Two-dimensional BHe⁶⁺ at a bond length of 0.8, odd in x: bounding the mean inverse distance from the nucleus of charge 5 from both sides by a moment bootstrap

An electron moves in the xz plane around two fixed nuclei on the z axis: A, of charge 5, at z = −0.4, and B, of charge 2, at z = 0.4. The boron nucleus is A, not B. The electron's distances are a from A and b from B. E is the lowest level that is odd in x. In atomic units, without the constant Coulomb energy between A and B,
  H = −∇²/2 + V, with V = −5/a − 2/b.
Take it as known from a trial state that E ≤ −7.92649. The trial state's other means are not bounds, however. The task is to bound the mean inverse distance from the nucleus of charge 5 in the exact state, without a basis set.

The configurations are |a − b| ≤ 0.8 ≤ a + b. Let c = (a² + b² − 0.64)/(2ab), the cosine of the angle between the directions to A and B. The lowest state is unique and has no nodes beyond those that its symmetry forces, so it is χ times a function of a and b, where χ = x. As ∇²χ = 0, ∇²(χf) = χΔf, where Δf = ∇²f + 2∇χ·∇f/χ. Then
  |∇a|² = 1, |∇b|² = 1, ∇a·∇b = c, Δa = 3/a, Δb = 3/b.
The quantity to bound is the mean of O = 1/a. In the trial state, which comes from a large variational calculation, this mean is about 2.27 (computed).

Let ψ be the lowest state, ⟨X⟩ the mean of X with weight |ψ|², and g = ∇ ln(ψ/χ). For any function f, ⟨f(H − E)⟩ = 0, which after integrating by parts reads
  ⟨f|g|²/2 + f(V − E) − Δf/4⟩ = 0.
For any vector field Y, integrating by parts gives
  ⟨Y·g + div Y/2⟩ = 0,
where div includes the weight |χ|², so that div(h∇v) = ∇h·∇v + hΔv. Here Y and ∇f must stay bounded near the charges, have no jumps, and grow at most like a power, so that no boundary term is left. The bootstrap keeps a few of these identities, forgets that they come from a wave function, and allows any probability distribution of the configuration and of g that satisfies them. The bound is the most extreme mean of any allowed distribution. An identity that this distribution already satisfies can't improve it alone. One that it violates may not either, if other distributions tie with it. To prove a bound, add the identities with multipliers, so that f and Y become sums. Completing the square in g gives
  ⟨f(V − E) − Δf/4 + div Y/2 − |Y|²/(2f)⟩ ≤ 0, provided that f ≥ 0.
As f ≥ 0, this stays true with E raised to −7.92649. Call the function in these brackets U. Then if O + U ≥ C everywhere, ⟨O⟩ ≥ C, and if O − U ≤ C everywhere, ⟨O⟩ ≤ C. “Proved” means that this was verified rigorously for all configurations by Bernstein subdivision. Proved bounds are rounded outwards. Limits are for ε → 0⁺, and a vanishing probability can still add to a mean that is large there. The distributions are rounded, so they meet even the kept identities only to within about 3% of their terms.

Each round scans a list of 27 simple identities (26 for the upper bound) for single additions, taking each f with its matching Y. It also looks for groups, by adding all the identities up to some degree and, if they gain, dropping the least useful in turn. It sets aside additions that gain too little, are numerically doubtful, or would bring more than 6 new identities or 14 in all. Of the rest it keeps the one with the largest estimate of ln(old gap/new gap)/(n + 1), even if another has a better bound. Here n is the number of identities added, and the gap is to the trial state's mean of O. Any other additions shown are picked afterwards, and only if their bounds are worse and don't nearly tie. The tests on the distributions also come afterwards, and play no part in the choice.

First the lower bound. Start with (1), (2) and (3):
  (1) f = 1: ⟨|g|²⟩/2 − 5⟨1/a⟩ − 2⟨1/b⟩ − E = 0.
  (2) Y = ∇a: ⟨∇a·g⟩ + 3⟨1/a⟩/2 = 0.
  (3) Y = ∇b: ⟨∇b·g⟩ + 3⟨1/b⟩/2 = 0.
With f = 0.299 and Y = 0.33∇a + 0.4∇b, ⟨O⟩ ≥ 1.47 is proved.

Round 1. Some of the candidate identities:
  (4) f = a: ⟨a|g|²⟩/2 − 3⟨1/a⟩/4 − 5 − 2⟨a/b⟩ − E⟨a⟩ = 0.
  (5) Y = a∇a: ⟨a∇a·g⟩ + 2 = 0.
  (6) Y = a∇b: ⟨a∇b·g⟩ + 3⟨a/b⟩/2 + ⟨c⟩/2 = 0.
  (7) f = b: ⟨b|g|²⟩/2 − 3⟨1/b⟩/4 − 2 − 5⟨b/a⟩ − E⟨b⟩ = 0.
  (8) Y = b∇a: ⟨b∇a·g⟩ + 3⟨b/a⟩/2 + ⟨c⟩/2 = 0.
  (9) Y = b∇b: ⟨b∇b·g⟩ + 2 = 0.
  (10) f = a²: ⟨a²|g|²⟩/2 − 2 − 2⟨a²/b⟩ − 5⟨a⟩ − E⟨a²⟩ = 0.
  (11) Y = a²∇a: ⟨a²∇a·g⟩ + 5⟨a⟩/2 = 0.
  (12) Y = a²∇b: ⟨a²∇b·g⟩ + 3⟨a²/b⟩/2 + ⟨ac⟩ = 0.
Adding identities to those kept so far would give (computed):
  (4), (5) and (6): ⟨O⟩ ≥ 1.75
  (4), (7), (8) and (9): ⟨O⟩ ≥ 2.01
  (10), (11) and (12): ⟨O⟩ ≥ 1.68
Keep (4), (7), (8) and (9). Leaving one of them out would give, for example (computed):
  (7), (8) and (9) alone: ⟨O⟩ ≥ 1.64
  (4), (7) and (8) alone: ⟨O⟩ ≥ 1.75
With f = 0.627 + 0.1a + 0.536b and Y = (0.54 + 3b)∇a + (1.42 − 0.5b)∇b, ⟨O⟩ ≥ 2 is proved.
The allowed distribution with the smallest ⟨O⟩ is about this one (computed), which no wave function has:
  probability 0.62 at a = 0.62, b = 1.09 (on the side of A), with g = −2.99∇a − 0.69∇b
  probability 0.26 at a = 0.963, b = 0.375 (on the side of B), with g = −1.8∇a − 1.33∇b
  probability 0.12 at a = 0.165, b = 0.635 (between A and B, on the side of A), with g = −2.49∇a − 1.12∇b

Round 2. Some of the candidate identities, tested on this distribution with E = −7.92649:
  (13) f = b³: ⟨b³|g|²⟩/2 − 15⟨b⟩/4 − 5⟨b³/a⟩ − 2⟨b²⟩ − E⟨b³⟩ = 0.
    Here the left side is 5.01 − 3.19 − 7.48 − 1.64 + 6.72 ≈ −0.58.
  (14) Y = b³∇a: ⟨b³∇a·g⟩ + 3⟨b³/a⟩/2 + 3⟨b²c⟩/2 = 0.
    Here the left side is −2.86 + 2.24 + 0.72 ≈ 0.10.
  (15) Y = b³∇b: ⟨b³∇b·g⟩ + 3⟨b²⟩ = 0.
    Here the left side is −2.20 + 2.46 ≈ 0.26.
  (16) f = ab: ⟨ab|g|²⟩/2 − 3⟨a/b⟩/4 − 3⟨b/a⟩/4 − 2⟨a⟩ − 5⟨b⟩ − ⟨c⟩/2 − E⟨ab⟩ = 0.
    Here the left side is 2.95 − 0.79 − 1.24 − 1.31 − 4.25 − 0.23 + 4.17 ≈ −0.70.
  (17) Y = ab∇a: ⟨ab∇a·g⟩ + 2⟨b⟩ + ⟨ac⟩/2 = 0.
    Here the left side is −1.71 + 1.70 + 0.20 ≈ 0.19.
  (18) Y = ab∇b: ⟨ab∇b·g⟩ + 2⟨a⟩ + ⟨bc⟩/2 = 0.
    Here the left side is −1.36 + 1.31 + 0.22 ≈ 0.17.
  (6) as above.
    Here the left side is −1.63 + 1.58 + 0.23 ≈ 0.18.
  (10) as above.
    Here the left side is 2.41 − 2.00 − 1.73 − 3.27 + 3.83 ≈ −0.76.
  (12) as above.
    Here the left side is −1.23 + 1.30 + 0.39 ≈ 0.46.
  (11) as above.
    Here the left side is −1.45 + 1.64 ≈ 0.19.
  (5) as above.
    Here the left side is −2.01 + 2.00 ≈ −0.01.
Adding identities to those kept so far would give (computed):
  (13), (14) and (15): ⟨O⟩ ≥ 2.018
  (16), (17) and (18): no gain (meaning under about 1% of what is left to gain)
  (6): ⟨O⟩ ≥ 2.032
  (10), (11) and (12): ⟨O⟩ ≥ 2.083
  (5): no gain
Keep (10), (11) and (12). Leaving one of them out would give, for example (computed):
  (10) and (12) alone: ⟨O⟩ ≥ 2.067
  (10) and (11) alone: no gain
With f = 0.8417 − 0.13a + 0.486b + 0.36a² and Y = (1.77 + 2b + 0.4a²)∇a + (0.935 − 0.2b + a²)∇b, ⟨O⟩ ≥ 2.078 is proved.
The allowed distribution with the smallest ⟨O⟩ is about this one (computed), which no wave function has:
  probability 0.751 at a = 0.498, b = 0.872 (on the side of A), with g = −2.8∇a − 0.78∇b
  probability 0.11 at a = 0.61, b = 0.36 (on the side of B), with g = −2.46∇a − 1.15∇b
  probability 0.067 at a = 1.4, b = 2.2 (on the axis, on the side of A), with g = −2.86∇a − 1.01∇b
  probability 0.066 at a = 1.18, b = 0.38 (on the axis, on the side of B), with g = −2.25∇a − 1.64∇b
  probability 0.006 at a = 0.02, b = 0.82 (on the axis, on the side of A), with g = −2.76∇a − 0.62∇b

Round 3. Some of the candidate identities, tested on this distribution with E = −7.92649:
  (19) f = b²: ⟨b²|g|²⟩/2 − 2 − 5⟨b²/a⟩ − 2⟨b⟩ − E⟨b²⟩ = 0.
    Here the left side is 5.50 − 2.00 − 8.06 − 1.74 + 7.32 ≈ 1.02.
  (20) Y = b²∇a: ⟨b²∇a·g⟩ + 3⟨b²/a⟩/2 + ⟨bc⟩ = 0.
    Here the left side is −3.12 + 2.42 + 0.44 ≈ −0.26.
  (21) Y = b²∇b: ⟨b²∇b·g⟩ + 5⟨b⟩/2 = 0.
    Here the left side is −2.43 + 2.18 ≈ −0.25.
  (6) as above.
    Here the left side is −1.43 + 1.29 + 0.21 ≈ 0.07.
  (5) as above.
    Here the left side is −1.98 + 2.00 ≈ 0.02.
  (17) as above.
    Here the left side is −1.99 + 1.74 + 0.15 ≈ −0.10.
Adding identities to those kept so far would give (computed):
  (19), (20) and (21): ⟨O⟩ ≥ 2.118
  (6): ⟨O⟩ ≥ 2.121
  (5) and (6): ⟨O⟩ ≥ 2.145
  (5): ⟨O⟩ ≥ 2.101
  (17): ⟨O⟩ ≥ 2.089
  (20): ⟨O⟩ ≥ 2.102
Keep (5) and (6). With f = 0.565 + 0.56a + 0.405b + 0.002a² and Y = (1.54 + 2a + 1.3b − a²)∇a + (0.45 + 0.6a − 0.07b + a²)∇b, ⟨O⟩ ≥ 2.14 is proved.
One more round was tried, but did not end in a better proved bound.

Now the upper bound. Start with (1), (2) and (3).
With f = 0.3 and Y = 1.67∇a + 0.4∇b, ⟨O⟩ ≤ 4.8 is proved.
The allowed distribution with the largest ⟨O⟩ is about this one (computed), which no wave function has:
  probability 1 at a = 0.5, b = 1.3 (on the axis, on the side of A), with g = −5.57∇a − 1.3∇b
  probability 4ε at a = 0.8 + ε, b = ε (at B), with g = −5.57∇a − 1.3∇b
  probability 2.7ε at a = ε, b = 0.8 + ε (at A), with g = −5.57∇a − 1.3∇b

Round 1. Some of the candidate identities, tested on this distribution with E = −7.92649:
  (4) as above.
    Here the left side is 11.8 − 3.5 − 5.0 − 7.2 + 4.0 ≈ 0.1.
  (5) as above.
    Here the left side is −3.44 + 2.00 ≈ −1.44.
  (6) as above.
    Here the left side is −3.44 + 5.38 + 0.50 ≈ 2.44.
  (16) as above.
    Here the left side is 15.3 − 2.7 − 3.6 − 1.0 − 6.5 − 0.5 + 5.2 ≈ 6.2.
  (17) as above.
    Here the left side is −4.47 + 2.60 + 0.25 ≈ −1.62.
  (18) as above.
    Here the left side is −4.47 + 1.00 + 0.65 ≈ −2.82.
  (7) as above.
    Here the left side is 30.7 − 3.6 − 2.0 − 23.8 + 10.3 ≈ 11.6.
  (8) as above.
    Here the left side is −8.93 + 7.14 + 0.50 ≈ −1.29.
Adding identities to those kept so far would give (computed):
  (4), (5) and (6): ⟨O⟩ ≤ 3.20
  (16), (17) and (18): no gain
  (4), (5), (7) and (8): ⟨O⟩ ≤ 2.52
Keep (4), (5), (7) and (8). Leaving one of them out would give, for example (computed):
  (4), (7) and (8) alone: ⟨O⟩ ≤ 2.74
  (5), (7) and (8) alone: ⟨O⟩ ≤ 2.69
With f = 0.61 − 0.66a + 0.66b and Y = (2.14 − 2.6a + 2.6b)∇a + 0.63∇b, ⟨O⟩ ≤ 2.53 is proved.

Round 2. Adding identities to those kept so far would give (computed):
  (6): ⟨O⟩ ≤ 2.515
  (10), (11) and (12): ⟨O⟩ ≤ 2.412
  (16), (17) and (18): ⟨O⟩ ≤ 2.437
  (9): ⟨O⟩ ≤ 2.489
Keep (10), (11) and (12). Leaving one of them out would give, for example (computed):
  (10) and (12) alone: ⟨O⟩ ≤ 2.432
With f = 0.8975 − 1.25a + 0.565b + 0.35a² and Y = (2.8 − 4a + 2.2b + a²)∇a + (0.61 + 0.01a²)∇b, ⟨O⟩ ≤ 2.418 is proved.
The allowed distribution with the largest ⟨O⟩ is about this one (computed), which no wave function has:
  probability 0.287 at a = 0.704, b = 0.917 (on the side of A), with g = −3.52∇a − 0.87∇b
  probability 0.27 at a = 0.48, b = 0.35 (on the side of B), with g = −3.27∇a − 1.06∇b
  probability 0.22 at a = 0.2, b = 1 (on the axis, on the side of A), with g = −3.46∇a − 0.5∇b
  probability 0.2 at a = 0.65, b = 1.45 (on the axis, on the side of A), with g = −3.62∇a − 0.58∇b
  probability 0.023 at a = 1.2, b = 0.4 (on the axis, on the side of B), with g = −2.51∇a − 4.9∇b

Round 3. Some of the candidate identities, tested on this distribution with E = −7.92649:
  (17) as above.
    Here the left side is −1.89 + 1.75 + 0.10 ≈ −0.04.
  (18) as above.
    Here the left side is −1.48 + 1.07 + 0.29 ≈ −0.12.
  (21) as above.
    Here the left side is −3.28 + 2.19 ≈ −1.09.
  (6) as above.
    Here the left side is −1.26 + 1.19 + 0.18 ≈ 0.11.
  (9) as above.
    Here the left side is −2.72 + 2.00 ≈ −0.72.
Adding identities to those kept so far would give (computed):
  (17): no gain
  (18): ⟨O⟩ ≤ 2.397
  (21): ⟨O⟩ ≤ 2.367
  (6): ⟨O⟩ ≤ 2.374
  (9): ⟨O⟩ ≤ 2.334
Keep (9). With f = 1.4652 − 1.83a + 0.35b + 0.47a² and Y = (4.237 − 6a + 1.7b + 1.7a²)∇a + (0.835 − 0.24b − 0.3a²)∇b, ⟨O⟩ ≤ 2.336 is proved.
The allowed distribution with the largest ⟨O⟩ is about this one (computed), which no wave function has:
  probability 0.58 at a = 0.407, b = 0.816 (on the side of A), with g = −3.2∇a − 0.54∇b
  probability 0.31 at a = 0.91, b = 1.14 (on the side of A), with g = −3.61∇a − 0.53∇b
  probability 0.064 at a = 0.13, b = 0.93 (on the axis, on the side of A), with g = −3.25∇a − 0.39∇b
  probability 0.046 at a = 0.63, b = 0.17 (between A and B, on the side of B), with g = −2.54∇a − 1.21∇b

Round 4. Some of the candidate identities, tested on this distribution with E = −7.92649:
  (6) as above.
    Here the left side is −1.22 + 1.07 + 0.20 ≈ 0.05.
  (21) as above.
    Here the left side is −2.02 + 2.24 ≈ 0.22.
  (18) as above.
    Here the left side is −1.31 + 1.11 + 0.22 ≈ 0.02.
  (17) as above.
    Here the left side is −1.96 + 1.79 + 0.12 ≈ −0.05.
Adding identities to those kept so far would give (computed):
  (6), (18) and (21): ⟨O⟩ ≤ 2.301
  (17): ⟨O⟩ ≤ 2.329
  (18): ⟨O⟩ ≤ 2.332
Keep (6), (18) and (21). Leaving one of them out would give, for example (computed):
  (6) and (21) alone: ⟨O⟩ ≤ 2.313
  (6) and (18) alone: ⟨O⟩ ≤ 2.325
With f = 1.8506 − 1.55a + 0.3047b + 0.26a² and Y = (5.463 − 5.4a + 1.8b + a²)∇a + (0.9686 + 0.5a − 0.4b − 0.2a² − 0.5ab + 0.16b²)∇b, ⟨O⟩ ≤ 2.303 is proved.

Together, 2.14 ≤ ⟨O⟩ ≤ 2.303.